The saturation field of the spin-(1, 3/2) Ising–Heisenberg bond-alternating chain with single-ion anisotropy and biquadratic exchange

Each cell n ∈ ℤ has spins aₙ and bₙ of lengths 1 and 3/2 (ħ = 1), and

H = H₀ − h Sᶻ_total, with H₀ = Σₙ [aₙ·bₙ − bᶻₙaᶻₙ₊₁ + 0.25 [(aᶻₙ)² + (bᶻₙ)²] − 0.2 (aₙ·bₙ)²].

Bracket h_sat, the least h at which the polarized state is a ground state.

Bounds and percentage ranges are rounded outwards (lower ends down, upper ends up), but values after ≈ are rounded to the nearest. Excesses come from the printed numbers.

The polarized state has ⟨H₀⟩ = 3/2 − 3/2 + 0.25 × 1 + 0.25 × 9/4 − 0.2 × 9/4 = 0.3625 per cell. A magnon (one spin lowered by a step) of momentum k costs an eigenvalue of h + T, where the Hermitian matrix T has

T_aa = −0.1, T_bb = −0.4, T_ab = 0.45√6.

At every k, det(h + T) = h² − 0.5h − 1.175. The largest root in h is the same at every k (a flat band). Below it a magnon lowers the energy, so h_sat ≥ h₁ = (5 + 3√55)/20 ≈ 1.36243.

N magnons that change H₀ by E prove h_sat ≥ −E/N. A site named twice is lowered twice. On Bloch sums of the magnon pairs a₁a₂, a₁b₂, b₁a₂ and b₁b₂ with momentum 0, H₀ changes by [[−0.2, 0.45√6, 0.45√6, 0], [0.45√6, −0.5, 0, 0.45√6], [0.45√6, 0, −1.5, 0.45√6], [0, 0.45√6, 0.45√6, −0.8]], with lowest level at most −3.0524, so h_sat ≥ 1.5262, above h₁. Each row below limits the span from the first magnon to the last, in sites ordered a₁, b₁, a₂, …, which cramps the larger N.

N | greatest span | states | momentum | mean span | h_sat ≥ | above h₁?
2 | 48 | 98 | 0 | 1.7 | 1.5262 | yes
3 | 24 | 649 | 0 | 1.8 | 1.5944 | yes
4 | 12 | 884 | 0 | 1.7 | 1.7407 | yes
5 | 8 | 856 | 0 | 3.7 | 1.7348 | yes
6 | 6 | 605 | 0 | 4.0 | 1.7387 | yes

The four magnons favour b₁b₁a₂a₂ (43%), b₁b₁a₂b₂ (18%) and a₁b₁a₂a₂ (16%), with the rest spread over other configurations. A matrix-product state of bond dimension 16 has ⟨H₀⟩ ≤ −3.33991 and ⟨Sᶻ⟩ ≥ 0.49999 per cell, which gives h_sat ≥ (0.3625 + 3.33991)/(2.5 − 0.49999) ≥ 1.8511.

From above, H is the sum of the translates of

K = a₂·b₂ − bᶻ₁aᶻ₂ + (1/4) (aᶻ₂)² + (1/8) [(bᶻ₁)² + (bᶻ₂)²] − (1/5) (a₂·b₂)² − h[aᶻ₂ + (1/2) (bᶻ₁ + bᶻ₂)],

whose polarized state lies below all its states with 1, 2, 3 and 4 magnons beyond h ≈ 3.108, 3.068, 2.649 and 1.780 respectively (no larger number needs more than the highest of these), so h_sat ≤ 3.108. Longer runs of sites, and added terms that cancel between translates, give these upper bounds:

best cluster tried of each length | equal shares | best terms added | excess over 1.8511 | time
b₁a₂b₂ | 3.108 | 1.885 | 1.8% | 0.1 s
a₁…b₂ | 2.097 | 1.885 | 1.8% | 0.2 s
b₁…b₃ | 2.584 | 1.8592 | 0.44% | 0.7 s
b₁…a₄ | 2.854 | 1.8590 | 0.43% | 9 s

So 1.8511 ≤ h_sat ≤ 1.8590, which exceeds h₁ by 35.8 to 36.5%. The lower bound comes from the matrix-product state, and the upper from the row b₁…a₄, by separate certificates that are not printed.

With coupling g on (aₙ·bₙ)², and 2, 3 and 4 magnons kept within spans of only 32, 16 and 10 sites, which can understate or hide their binding:

g | h₁ | reached at | from 2 to 4 magnons | best upper bound on b₁…b₃
−0.1 | (25 + √8785)/80 ≈ 1.4841 | every k | 1.6930 (N = 4) | 1.7463
−0.3 | (15 + 7√145)/80 ≈ 1.2411 | every k | 1.8994 (N = 4) | 2.0386
−0.4 | (5 + √1585)/40 ≈ 1.1203 | every k | 2.0669 (N = 4) | 2.2222
−0.6 | √310/20 ≈ 0.8803 | every k | 2.4206 (N = 4) | 2.5978
−0.8 | (−5 + 3√105)/40 ≈ 0.6435 | every k | 2.7900 (N = 4) | 2.9805